The two lowest P° levels of four bosons on a centre of charge 10, by Lehmann's method

Four identical spinless bosons of unit mass and charge −1 move around a fixed charge Z = 10. In the continuum and in atomic units, H = Σᵢ(pᵢ²/2 − 10/rᵢ) + Σᵢ<ⱼ 1/rᵢⱼ. The sector P° has L = 1 and odd parity, with multiplets at E₁ ≤ E₂ ≤ …. Enclose E₁ and E₂.

Bounds and ranges are rounded outwards (lower ends down, upper ends up), with c and η rounded up. Gaps and the last table's ranges come from the printed numbers.

For a large nuclear charge Z, first-order perturbation theory gives:
order as Z → ∞ | configuration | energy | at Z = 10
1 | 1s³2p | −(13/8)Z² + 2.6546Z | −135.95
2 | 1s³3p | −(14/9)Z² + 2.2151Z | −133.40
3 | 1s³4p | −(49/32)Z² + 2.0651Z | −132.47

Lehmann's method needs a proved count of the P° levels below some ρ. Bazley's inequality 1/r₁₂ ≥ P(P r₁₂ P)⁻¹P gives solvable Hamiltonians below H, where P projects on pairs from a set of hydrogenic and compact Slater-type orbitals. All omitted orbitals of each l are lowered to the first of them (marked ≥) and feel no repulsion, so the lowest state that uses one is infinitely degenerate, and caps every bound.
orbitals | states | cap (core + omitted orbitals) | E₁ ≥ | E₂ ≥ | E₃ ≥
no repulsion | – | – | −162.5 | −155.556 | −153.125
1s, 2p–4p | 21 | S + ≥5p at −138.200 | −142.715 | −139.078 | −138.200
1s, 2p–5p + 2 compact | 170 | S + ≥6p at −134.918 | −139.970 | −136.388 | −135.129
1s, 2p–5p + 5 compact | 774 | S + ≥6p at −134.098 | −139.003 | −135.526 | −134.296
1s, 2p–5p + 9 compact | 2766 | S + ≥6p at −133.846 | −138.631 | −135.233 | −134.028
1s, 2p–5p + 14 compact | 8446 | S + ≥6p at −133.744 | −138.464 | −135.105 | −133.914
1s, 2p–5p + 25 compact | 56662 | S + ≥6p at −133.650 | −138.308 | −134.980 | −133.803

From above, 500 Gaussians exp(−Σ aᵢⱼ rᵢ·rⱼ) times one component of a vector u, with u linear in the rᵢ, projected on P°, give E₁ ≤ −138.061449 and E₂ ≤ −134.74284. E₁ and E₂ are at least 3.0 apart; E₂ and E₃ are at least 0.93 apart. So exactly two levels lie below ρ = −133.803.

If (H − x)(H − ρ)/(H + c) is negative on a j-dimensional trial space, with H + c > 0, at least j levels lie between x and ρ. For normalized Ritz vectors ψᵢ with values Uᵢ, the inverse is needed only on Rᵢ = (H − Uᵢ)ψᵢ, and only from above (Goerisch). Split H into kinetic and potential energy, T + V. In this sector H ≥ −138.308, so a dilation gives 0.85T + V ≥ −138.308/0.85. Hence H + c ≥ 0.15(T + 40) for c = 168.8 ≥ 0.15 × 40 + 138.308/0.85. Heat kernels then give a matrix η ≥ ⟨Rᵢ,(T + 40)⁻¹Rⱼ⟩. As (ρ + c)/0.15 ≤ 234, level i loses about 234ηᵢᵢ/(ρ − Uᵢ) while that is well below the spacings. Otherwise a higher vector's loss can drag down the levels beneath it. The proved bounds solve the whole 2×2 problem, in ball arithmetic.
15 Gaussians (2.7 s):
  U₁ = −137.893, ‖R₁‖² = 2210, η₁₁ = 0.135, proved E₁ ≥ −154.6
  U₂ = −134.566, ‖R₂‖² = 2410, η₂₂ = 0.157, proved E₂ ≥ −144.04
50 Gaussians (11 s):
  U₁ = −138.050, ‖R₁‖² = 735, η₁₁ = 0.0105, proved E₁ ≥ −138.655
  U₂ = −134.728, ‖R₂‖² = 762, η₂₂ = 0.0121, proved E₂ ≥ −137.48
180 Gaussians (97 s):
  U₁ = −138.0611, ‖R₁‖² = 178, loss ≈ 234 × 3.21×10⁻⁴/4.26 = 0.018, proved E₁ ≥ −138.0788
  U₂ = −134.7425, ‖R₂‖² = 186, loss ≈ 234 × 3.62×10⁻⁴/0.940 = 0.090, proved E₂ ≥ −134.8321
500 Gaussians (750 s):
  U₁ = −138.061449, ‖R₁‖² = 38.7, loss ≈ 234 × 1.83×10⁻⁵/4.26 = 0.0010, proved E₁ ≥ −138.062449
  U₂ = −134.74284, ‖R₂‖² = 34.2, loss ≈ 234 × 2.12×10⁻⁵/0.940 = 0.0053, proved E₂ ≥ −134.74809

Lower bounds with 500 Gaussians, and gaps relative to binding energies of about 6.01 and 2.69:
method | E₁ | E₂
comparison Hamiltonian | −138.308 (4.1%) | −134.980 (8.8%)
Lehmann without the weight 1/(H + c) | −171.3 (553%) | −147.1 (459%)
one vector, ρ = the next comparison level | −138.06278 (0.022%) | −134.74809 (0.20%)
one vector, ρ = the bound just proved for the level above | −138.06270 (0.021%) | −134.74809 (0.20%)
both vectors together | −138.062449 (0.017%) | −134.74809 (0.20%)
For E₁, moving ρ from −134.980 to −133.803 by including the higher vector narrows the gap by a factor of 1.3.

The P° continuum starts at the lowest S level of three bosons, which a separate calculation puts in [−132.0533, −132.0532]. The best enclosures follow, with each binding energy also written as 24.5/ν². The last two columns are the trial states', and uncertified.
i | Eᵢ | Eᵢ − E₁ | binding | ν | ⟨Σrᵢ⟩ | repulsion
1 | [−138.062449, −138.061449] | 0 | [6.0081, 6.0093] | [2.01916, 2.01937] | 1.22 | 22.37
2 | [−134.74809, −134.74284] | [3.3133, 3.3197] | [2.6895, 2.6949] | [3.0151, 3.0182] | 2.29 | 19.48